A spin glass with unequal bonds on the honeycomb lattice, repeating every 32 sites

The infinite honeycomb lattice consists of the integer points (x, y) with x − y not divisible by 3, with metric R² = x² + xy + y². Spins σ = ±1 have H = −Σ J σσ′, with bonds on the pairs at R² = 1. The couplings have periods (4,4) and (−4,8). A cell's sites are a (1,0), b (0,1), c (2,1), d (0,2), e (1,2), f (3,2), g (−1,3), h (1,3), i (2,3), j (4,3), k (−1,4), l (0,4), m (2,4), n (3,4), o (−2,5), p (0,5), q (1,5), r (3,5), s (−2,6), t (−1,6), u (1,6), v (2,6), w (−3,7), x (−1,7), y (0,7), z (2,7), A (−2,8), B (0,8), C (1,8), D (−1,9), F (1,9), G (0,10). Two letters name a bond, which may cross into the next cell. Unless listed, J = 1.

Sample 1: J = −1 on aA, br, ce, im, ko, nr, pq, yB, CF; J = −2 on hl; J = 2 on fD, lp, mq, sw, uv; J = −3 on ab, eh, fi, os, oF, tx; J = 3 on aw, fG, gk, jw, uy.
Sample 2: J = −1 on de, eh, fD; J = −2 on aA, jG, ko, CF; J = 2 on aw, cA, pq; J = −3 on yB; J = 3 on bd, dg, fG, kl, nr, tx, xy, xA, zC.
Sample 3: J = −1 on cD, fG, gz, jn, mq, os, zC; J = −2 on aw, de, fi, vz, yB; J = 2 on ce, hi, kl, nr, xy; J = −3 on eh, hl, lp, oF, pq, rv; J = 3 on aA, bd, jw, ko, st, xA, BC.
Sample 4: J = −1 on dg, lp, yB, CF; J = −2 on aw; J = 2 on cD, hl, jG, mq, rv, st, uy, BC; J = 3 on aA, fD, hi, jn, mn, uv.

Bound each sample's ground-state energy per cell, E₀, over all configurations of the infinite lattice.

Per cell, E = −S + 2W, where S is the sum of the strengths |J|, and W is that sum over the broken (positive) terms. A loop with a negative product of J is frustrated: it must break a bond. If such loops are weighted so that those through each term add to at most its strength, their total weight is at most W. Those tried here repeat no letter, and loops must close in the infinite lattice.

Sample 1 has S = 76. Its shortest candidates have 6 terms (abdecA, abrnjw, bdgzvr, cAxyBD, cehifD, fDBCFG, gkoFCz, himqpl, mnrvuq, uvzCBy), and the best weights give W ≥ 5.
The certificate puts weight 1 on himqpl; 1/2 on abdecA, abrnjw, bdgzvr, cAxyBD, fDBCFG, gkoFCz, mnrvuq, uvzCBy. So E₀ ≥ −76 + 2·5 = −66.
Setting σ = +1 only on a, c, f, h, j, m, n, o, q, r, u, v, x, y, A, and reversing all spins with each step of (−4,8), breaks cA, hi, nr, vz, CF, so W = 5 and E₀ = −66.

Sample 2 has S = 75. Its shortest candidates have 6 terms (awstxA, cAxyBD, fimnjG, jwsoFG, klptso, uvzCBy), and the best weights give W ≥ 9/2. Breaking cD, fi, uv in every cell and os, st, sw in 1/2 of the cells would pay for these, but gives mnrvzCByuq no break. Allowing up to 10, 12 terms (30, 46 candidates) gives 9/2, 5.
The certificate puts weight 1 on awstxA, cAxyBD, fimnjG, uvzCBy, awjGFoklptxA. So E₀ ≥ −75 + 2·5 = −65.
Setting σ = −1 only on c, e, f, o, s, t, x, y, A, F, G breaks cD, fi, pt, sw, uy, so W = 5 and E₀ = −65. The shortest loops proved 90% of W.

Sample 3 has S = 84. Its shortest candidates have 6 terms (abdecA, awstxA, bdgzvr, cehifD, dehlkg, fDBCFG, fimnjG, gkoFCz, pquyxt, uvzCBy), and the best weights give W ≥ 6.
The certificate puts weight 1 on awstxA, abdecA, bdgzvr, cehifD, fimnjG, uvzCBy. So E₀ ≥ −84 + 2·6 = −72.
Setting σ = −1 only on a, c, e, f, g, k, l, o, q, u, v, x, y, A breaks ab, dg, fD, jn, tx, zC, so W = 6 and E₀ = −72.

Sample 4 has S = 69. Its shortest candidates have 6 terms (abrnjw, awstxA, bdgzvr, cAxyBD, dehlkg, fDBCFG, gkoFCz, himqpl, klptso, uvzCBy), and the best weights give W ≥ 6.
The certificate puts weight 1 on awstxA, abrnjw, dehlkg, fDBCFG, himqpl, uvzCBy. So E₀ ≥ −69 + 2·6 = −57.
Setting σ = +1 on the whole cell breaks aw, dg, lp, yB, CF, so W = 6 and E₀ = −57. A ground state can break terms with spare strength only at zero density, and here these are aA, bd, ce, cA, cD, fi, fD, gz, hi, jn, jG, ko, mn, mq, os, oF, pt, qu, rv, st, uv, uy, xy.

All this took 0.4 s, with the cell's loops already listed.